Pairing of 8 active spin-½ fermions in an evenly spaced ladder of 4-fold levels: quasi-spin bounds

The model keeps four levels at ε = 0, 1, 2, 3 (in model units), with room for Ω = 2, 2, 2, 2 time-reversed pairs. All 8 spin-½ fermions are paired (seniority 0). With p_j pairs in level j, and S₊ = Σ S_j₊ creating a pair in any state,
H = 2 p₂ + 4 p₃ + 6 p₄ − G S₊S₋, G = 0.4.
Bound the lowest energy E in this sector.

Bounds are rounded outwards (lower ones down, upper ones up), and the terms that go into them to the safe side. Gaps come from the printed numbers, unless stated otherwise.

The levels are quasi-spins 1, 1, 1, 1, with S_j₊S_j₋ = p_j(Ω_j − p_j + 1). The Fermi sea p = (2, 2, 0, 0) gives E ≤ 4 − 0.4·(2·1 + 2·1) = 2.4. The total quasi-spin is ≤ 4, so its Casimir gives S₊S₋ ≤ 4·5 = 20 and E ≥ 4 − 0.4·20 = −4. The state φ that attains 20 fills each level to 1/2, and has energy (1/2)·24 − 8 ≤ 4.000.

Schur complement. The state φ draws 4 of 8 places without replacement, so its energy variance is (4·4/7)·[112/8 − (24/8)²] ≤ 11.4286. Orthogonal to φ the quasi-spin is ≤ 3, so S₊S₋ ≤ 3·4 and H ≥ 4 − 0.4·12 = −0.8. The lower root of (4 − E)(−0.8 − E) = 11.4286 gives E ≥ −2.546.

Pair vibrations (RPA). Close the lowest two levels, with four pairs and energy 4. Let b = S_j₋/√Ω_j above and S_j₊/√Ω_j below. Then b†b is at most the number of excitations and [b, b†] ≤ 1, so Bogoliubov's sum of squares for true bosons, if stable, still bounds H from below. Give the bosons the coupling 0.18, and bound the other 0.22 of G by the Casimir. The modes solve
2/z + 2/(z − 2) + 2/(4 − z) + 2/(6 − z) = 1/0.18.
At z = 2.7744 the left side is at most 0.72088 + 2.58265 + 1.63186 + 0.62004 < 1/0.18, so this chemical potential is stable, and the roots below that are ≤ 0.3413 and 2.7744. Their shifts from the closed levels give the zero-point energy, so E ≥ 4 − (0.3413 − 0) − (2.7744 − 2) − 0.22·20 ≥ −1.516.

Two-level pieces. Write H as a sum of three pieces, each with one step of the spectrum and a share of G, so that E is at least the sum of their minima. With q pairs above level k, a piece is tridiagonal in q, for two quasi-spins that Perron–Frobenius makes maximal.
k | piece | quasi-spins | q | lowest ≥
1 | 2 q − 0.084 S₊S₋ | 1, 3 | 2 to 4 | 2.9019
2 | 2 q − 0.232 S₊S₋ | 2, 2 | 0 to 4 | −1.9034
3 | 2 q − 0.084 S₊S₋ | 3, 1 | 0 to 2 | −1.0981
Piece 1 has diagonal (2.992, 4.824, 6.992) and off-diagonal −0.084·(√24, √24). Shifted by −2.9019, its pivots are 0.0901, 0.0426, 0.11 > 0.
Piece 2 has diagonal (−0.928, −0.32, 1.216, 3.68, 7.072) and off-diagonal −0.232·(4, 6, 6, 4). Shifted by 1.9034, its pivots are 0.975, 0.700, 0.353, 0.0985, 0.23 > 0.
Piece 3 has diagonal (−1.008, 0.824, 2.992) and off-diagonal −0.084·(√24, √24). Shifted by 1.0981, its pivots are 0.0901, 0.0426, 0.11 > 0.
Summing all three, E ≥ −0.100.

Barta. No off-diagonal element of H is positive, so E is at least the least local energy Hψ/ψ of any ψ > 0. With the amplitude Π x_j^p_j on each placement of the 4 pairs, Hψ/ψ = Σ 2ε_j p_j − G[4 + (Σ p_j/x_j)(Σ (Ω_j − p_j) x_j)]. For x = 1, 0.76, 0.36, 0.27, the five lowest of the 19 fillings p and the highest are
(2, 2, 0, 0): 4 − 0.4·(4 + 4.6316·1.26) ≥ 0.065
(0, 0, 2, 2): 20 − 0.4·(4 + 12.963·3.52) ≥ 0.148
(2, 0, 2, 0): 8 − 0.4·(4 + 7.5556·2.06) ≥ 0.174
(2, 1, 1, 0): 6 − 0.4·(4 + 6.0936·1.66) ≥ 0.353
(1, 0, 2, 1): 14 − 0.4·(4 + 10.2593·2.79) ≥ 0.950
(0, 2, 0, 2): 16 − 0.4·(4 + 10.039·2.72) ≥ 3.477
So E ≥ 0.065.

The projected BCS state (S₁₊ + 0.6 S₂₊ + 0.26 S₃₊ + 0.15 S₄₊)⁴|0⟩/4! has a squared norm of about 0.335, the t⁴ coefficient of (1 + t)² (1 + 0.36 t)² (1 + 0.0676 t)² (1 + 0.0225 t)². It has ⟨p⟩ ≈ 1.80, 1.49, 0.515, 0.188 and, from unrounded values, Σ 2ε_j⟨p_j⟩ ≤ 6.18141 and ⟨S₊S₋⟩ ≥ 13.4338, so E ≤ 6.18141 − 0.4·13.4338 ≤ 0.8079. Barta's least and greatest local energies Hψ/ψ for a converged ψ > 0 (19 components, 10 ms) give 0.7876 ≤ E ≤ 0.7877, with ⟨p⟩ ≈ 1.80, 1.50, 0.503, 0.197. That upper bound is a gain of 1.6123 on the sea, of which this projected state misses 1.3%.

The column G = 0.4 gives the gap from each lower bound above to 0.7877, as a share of that gain. The other two use their own gains, and retuned, unrounded bounds.
method | G = 0.1 | G = 0.4 | G = 1.6 | time
Casimir | 2704% | 297% | 38% | <1 ms
Schur | 3648% | 207% | 4.6% | <1 ms
bosons | 13% | 143% | 25% | 60 ms
two-level pieces | 99.9% | 55% | 2.3% | 20 ms
Barta | 181% | 45% | 2.4% | 30 ms